The ground-state spin of Mn₁₀ as a pair of 5-rings joined by one bond

All 10 sites are Mn²⁺ (s = 5/2). H = Σ J Sᵢ·Sⱼ over 11 bonds (model values, cm⁻¹):
J = 3 on 1–2, 1–5, 2–3, 3–4, 4–5, 6–7, 6–10, 7–8, 8–9, 9–10
J = 2 on 1–6
Without diagonalizing, which total spin from 0 to 25 has the least energy E(S)? M is the total Sᶻ.

Bounds are rounded outwards (lower ones down, upper ones up) unless marked “about”. Differences and the percentage come from the printed bounds.

Lieb–Mattis fails on the loop 1–2–3–4–5–1, with its 5 antiferromagnetic bonds. A best collinear state turns 2, 4, 6, 8 down and frustrates 1–5, 9–10, for an energy −200 + 2×37.5 = −125 and |M| = 5. Others tie with it at |M| = 0.

S(A) sums the spins on the sites A, and a ⊗ b → c gives the sizes of two spins and of their sum. In a coupled state Sᵢ acts as gᵢS(A) (projection theorem), with g = 1 at first. Joining A to B adds the energy K times the product S(A)·S(B), where K = Σ J gᵢgⱼ over the bonds between them:
  Align S(2,4) to 5: g = 1/2.
  Align S(8,10) to 5: g = 1/2.
  S(8,10) with S₉, 5 ⊗ 5/2 → 5/2: product (8.75 − 30 − 8.75)/2 = −15, K = 2×3×(1/2) = 3, energy −45; g scales by (30 − 15)/8.75 = 12/7 and −5/7.
  S(2,4) with S₃, 5 ⊗ 5/2 → 5/2: product (8.75 − 30 − 8.75)/2 = −15, K = 2×3×(1/2) = 3, energy −45; g scales by (30 − 15)/8.75 = 12/7 and −5/7.
  S₇ with S(8,9,10), 5/2 ⊗ 5/2 → 2: product (6 − 8.75 − 8.75)/2 = −5.75, K = 3×(6/7) = 18/7, energy −207/14; g scales by 1/2 and 1/2.
  S₁ with S(7,8,9,10), 5/2 ⊗ 2 → 9/2: product (24.75 − 8.75 − 6)/2 = 5, K = 0, energy 0; g scales by (8.75 + 5)/24.75 = 5/9 and 4/9.
  S(2,3,4) with S₅, 5/2 ⊗ 5/2 → 2: product (6 − 8.75 − 8.75)/2 = −5.75, K = 3×(6/7) = 18/7, energy −207/14; g scales by 1/2 and 1/2.
  S(2,3,4,5) with S₆, 2 ⊗ 5/2 → 9/2: product (24.75 − 6 − 8.75)/2 = 5, K = 0, energy 0; g scales by (6 + 5)/24.75 = 4/9 and 5/9.
  S(1,7,8,9,10) with S(2…6), 9/2 ⊗ 9/2 → 0: product (0 − 24.75 − 24.75)/2 = −24.75, K = 2×3×(4/21)×(5/9) + 2×3×(2/9)×(5/9) + 2×(5/9)×(5/9) = 1130/567, energy −6215/126.
So min E ≤ −2×45 − 2×207/14 − 6215/126 < −168.89, with S = 0. A matrix-product state certifies E(0) ≤ −196.69. Any sector with a lower bound above that is out.

Split H − 15M into solvable pieces, whose minima add up to a lower bound. M′ is a piece's own M:
  3 S₁·S₂ − 6M′ is least at 5/2 ⊗ 5/2 → 1: 3×(−7.75) − 6×1 = −29.25; likewise S₁·S₅, S₆·S₇ and S₆·S₁₀
  2 S₁·S₆ − 3M′ is least at 5/2 ⊗ 5/2 → 1: 2×(−7.75) − 3×1 = −18.5
  3 S₂·S₃ − 9M′ is least at 5/2 ⊗ 5/2 → 2: 3×(−5.75) − 9×2 = −35.25; likewise S₄·S₅, S₇·S₈ and S₉·S₁₀
  3 S₃·S₄ − 6M′ is least at 5/2 ⊗ 5/2 → 1: 3×(−7.75) − 6×1 = −29.25; likewise S₈·S₉
The pieces' fields total 2×6 + 3 = 15 on 1, 6; 9 + 6 = 15 on 2, 3, 4, 5, 7, 8, 9, 10. The sum is −4×29.25 − 18.5 − 4×35.25 − 2×29.25 = −335, so at M = S, E(S) ≥ −335 + 15S. That reaches −196.69 at S ≈ 9.22, and excludes S ≥ 10.

A moment bound minimizes ⟨H⟩ requiring only ⟨O†O⟩ ≥ 0 for spin polynomials O of a given degree (at degree 3, scalars and vectors on connected sites), and that S² acts as S(S+1) in the moments used. Optimality adds two facts about a sector's lowest state: ⟨[H, Sᵢ·Sⱼ×Sₖ]⟩ = 0, and ⟨[O, [H, O]]⟩ ≥ 0 for O = Σ c Sᵢ·Sⱼ. Certified bounds on E(S) (costs are for S = 0), with a dash where one wasn't run:
S | multiplets | degree 1 (12 moments, <0.1 s) ≥ | degree 2 (197, 0.2 s) ≥ | + optimality (197, 0.2 s) ≥ | + degree 3 (479, 0.5 s) ≥ | trial ≤
0 | 70,146 | −229.87 | −198.25 | −198.13 | −197.52 | −196.69
1 | 204,050 | −228.79 | −197.22 | −197.11 | −196.44 | −195.63
2 | 319,725 | −226.61 | −195.12 | – | – | –
3 | 407,925 | −223.33 | −191.86 | – | – | –
4 | 463,155 | −218.93 | −187.44 | – | – | –
5 | 484,155 | −213.42 | −181.86 | – | – | –
6 | 473,670 | −206.76 | −175.07 | – | – | –
7 | 437,590 | −198.95 | −167.08 | – | – | –
8 | 383,670 | −189.98 | – | – | – | –
9 | 320,166 | −179.85 | – | – | – | –
The spins not listed are already excluded.

Degree 1 removes S = 8 and 9; degree 2 removes S = 2 to 7; optimality removes none; degree 3 removes S = 1. E(0) is enclosed to 0.83 cm⁻¹ (0.42% of 196.69). So the ground state has S = 0. The lowest level of another spin lies between −196.44 + 196.69 = 0.25 and −195.63 + 197.52 = 1.89 cm⁻¹ higher. In H − hM, no higher spin crosses before h = 0.25 cm⁻¹, about 0.27 T at g = 2 (0.9337 cm⁻¹ per tesla).

Uncertified, symmetrized ⟨Sᵢ·Sⱼ⟩ at S = 0 in the last relaxation (trial state in brackets), for one bond of each symmetry class: −5.94 (−5.69) on 1–2, −6.04 (−6.18) on 1–6, −6.43 (−6.89) on 2–3, −6.15 (−5.55) on 3–4.